Error bounds on the spatial extent of CaSe

CaSe has a bond of 2.45 Å, with z pointing from Ca to Se. Ĥ is the Coulomb Hamiltonian of 8 electrons (46 more are frozen) in 9 orbitals: 12σ² 13σ² 6π⁴ of Hartree–Fock (RHF) in cc-pVTZ, and the span of their 5 most occupied MP2 natural virtuals. Its rounded integrals define a finite-basis problem, not the continuum one. Energies are in mEh, with totals counted from E(RHF) = −3076.676 Eh. The Fock levels are 12σ −723 (85% on Se), 13σ −267 (86% on Se), 6π −247 (92% on Se), 14σ 223, 7π 330 and 2δ 610. Percentages are uncertified weights of orbitals on atoms and, below, of vectors in excitations i → a of the RHF determinant (only the largest are listed).

ψ is the lowest of 1380 ¹A₁ states (in C₂v), and A is the spatial extent, Σr² over the 8 active electrons, about the centre of nuclear charge (in a₀²). Operators are projected on these states. Enclose ⟨A⟩ in ψ from the means E, a and standard deviations σ, Δ of Ĥ, A in trial states φ: Ritz vectors in the Hartree–Fock determinant's Krylov spaces. A sharp floor under the second level may be used. Bounds are rounded outwards. Widths are taken from the printed bounds; other table entries, intermediate steps and diagnostics use unrounded values.

As an exception, ratios quoted in the text come from the printed numbers. Bounds on sin θ are rounded up, and the worst-case cos θ down.

The one-electron matrix of A has the rounded eigenvalues 4.08, 9.14 (×2), 9.36 (×2), 11.98, 13.12 (×2), 23.63. Filling the unrounded ones from either end with 4 pairs gives A₋ = 63.4 ≤ A ≤ A₊ = 123.8. Shell by shell, RHF gives 2×6.919 (12σ) + 2×12.144 (13σ) + 4×10.175 (6π) ≈ 78.83. The determinant's Δ² = 2×5.81² (13σ → 14σ) + 2×2.49² (12σ → 14σ) + 4×1.75² (6π → 7π) ≈ 9.60², and its σ² = 310² is 27% 6π² → 2δ², 20% 13σ 6π → 14σ 7π and 18% 6π² → 7π². The second ¹A₁ level (70% 13σ → 14σ), rounded down, is β = 210. A verified Cholesky factorization of Ĥ − β plus a rank-one term proves that only ψ lies below it (this step needs the whole matrix, and is not timed below).

Write ψ = φ cos θ + χ sin θ, with χ ⊥ φ. Any admixture of levels above β adds to the spread of φ's energy, so (Temple, Eckart) tan θ ≤ σ/(β − E), which for Krylov 2 is 114.6/(210 + 71.1): at worst, sin θ = 0.378 and cos θ = 0.9258. If B ⪰ 0 has mean b in φ, Cauchy–Schwarz gives ⟨B⟩ ≥ ⟨ψ|B|φ⟩²/b ≥ (b cos θ − Δ sin θ)²/b for a positive bracket (Weinhold). Here a = 78.99 and Δ = 8.754. For B = A − 63.4 the bracket is 15.59×0.9258 − 8.754×0.378 = 11.12, so ⟨A⟩ ≥ 63.4 + 11.12²/15.59 ≈ 71.3. For B = 123.8 − A the bracket is 44.81×0.9258 − 8.754×0.378 = 38.18, so ⟨A⟩ ≤ 123.8 − 38.18²/44.81 ≈ 91.3.

The same steps for each trial state, with the milliseconds taken to find it, give:
φ | dimension | ms | E | σ | a | Δ | sin θ ≤ | lower | upper
RHF | 1 | <0.1 | 0.0 | 310 | 78.83 | 9.60 | 0.828 | A₋ | 117.2
Krylov 2 | 2 | 2 | −71.1 | 115 | 78.99 | 8.75 | 0.378 | 71.3 | 91.3
Krylov 4 | 4 | 4 | −79.2 | 25.3 | 79.22 | 8.44 | 0.0872 | 77.6 | 81.1
Krylov 6 | 6 | 5 | −79.6 | 10.9 | 79.35 | 8.41 | 0.0376 | 78.6 | 80.1
Krylov 8 | 8 | 7 | −79.7 | 3.47 | 79.43 | 8.43 | 0.0120 | 79.22 | 79.64
Krylov 12 | 12 | 9 | −79.7 | 0.576 | 79.485 | 8.46 | 0.00199 | 79.451 | 79.520
Krylov 16 | 16 | 12 | −79.7 | 0.0362 | 79.4866 | 8.46 | 0.000125 | 79.4844 | 79.4887

The RHF value, 78.82662, is first excluded by Krylov 8, and Krylov 16 proves that correlation in this space raises ⟨A⟩ by 0.6577 to 0.6621 a₀². The width at Krylov 16 is 0.65% of 0.659, the distance from RHF's 78.827 to the uncertified true 79.486.

Diagonalization (uncertified) gives E₀ = −79.71 and ⟨A⟩ = 79.48644, and locates the slack. For some of the trial states, the table compares the bound on sin θ that an exact E₀ would allow with the true value, and then shows what the error χ is made of and how much it changes ⟨A⟩:
φ | E − E₀ | Eckart's √((E − E₀)/(β − E₀)) | true sin θ | χ | cosine of χ and (A − a)φ | linear term, sin 2θ ⟨χ, Aφ⟩ | ⟨A⟩ − a
Krylov 2 | 8.6 | 0.18 | 0.092 | 58% doubles | 0.28 | 0.45 | 0.49
Krylov 4 | 0.53 | 0.043 | 0.031 | 46% singles | 0.50 | 0.26 | 0.26
Krylov 6 | 0.10 | 0.019 | 0.015 | 69% singles | 0.56 | 0.14 | 0.14
Krylov 8 | 0.014 | 0.0070 | 0.0060 | 84% singles | 0.58 | 0.058 | 0.058
Krylov 12 | 0.00023 | 0.00090 | 0.00055 | 59% doubles | 0.13 | 0.0012 | 0.0012

At Krylov 4, the bound on sin θ is 2.8 times the truth: it allows for an error only 290 above E₀, while the root-mean-square excitation is 816.

With Krylov 16's sin θ ≤ 0.000125, other observables are bounded too:
observable | range | RHF | a | Δ | lower | upper
dipole moment μ_z, Σqz over all charges q, about the centre of nuclear charge (in D) | [−32, 28.9] | −12.8108 | −12.0669 | 7.83 | −12.0689 | −12.0649
inverse-distance sum at Se, Σ1/r over the active electrons, with r measured from the Se nucleus (in a₀⁻¹) | [2.64, 5.21] | 4.2473 | 4.23167 | 0.349 | 4.23158 | 4.23177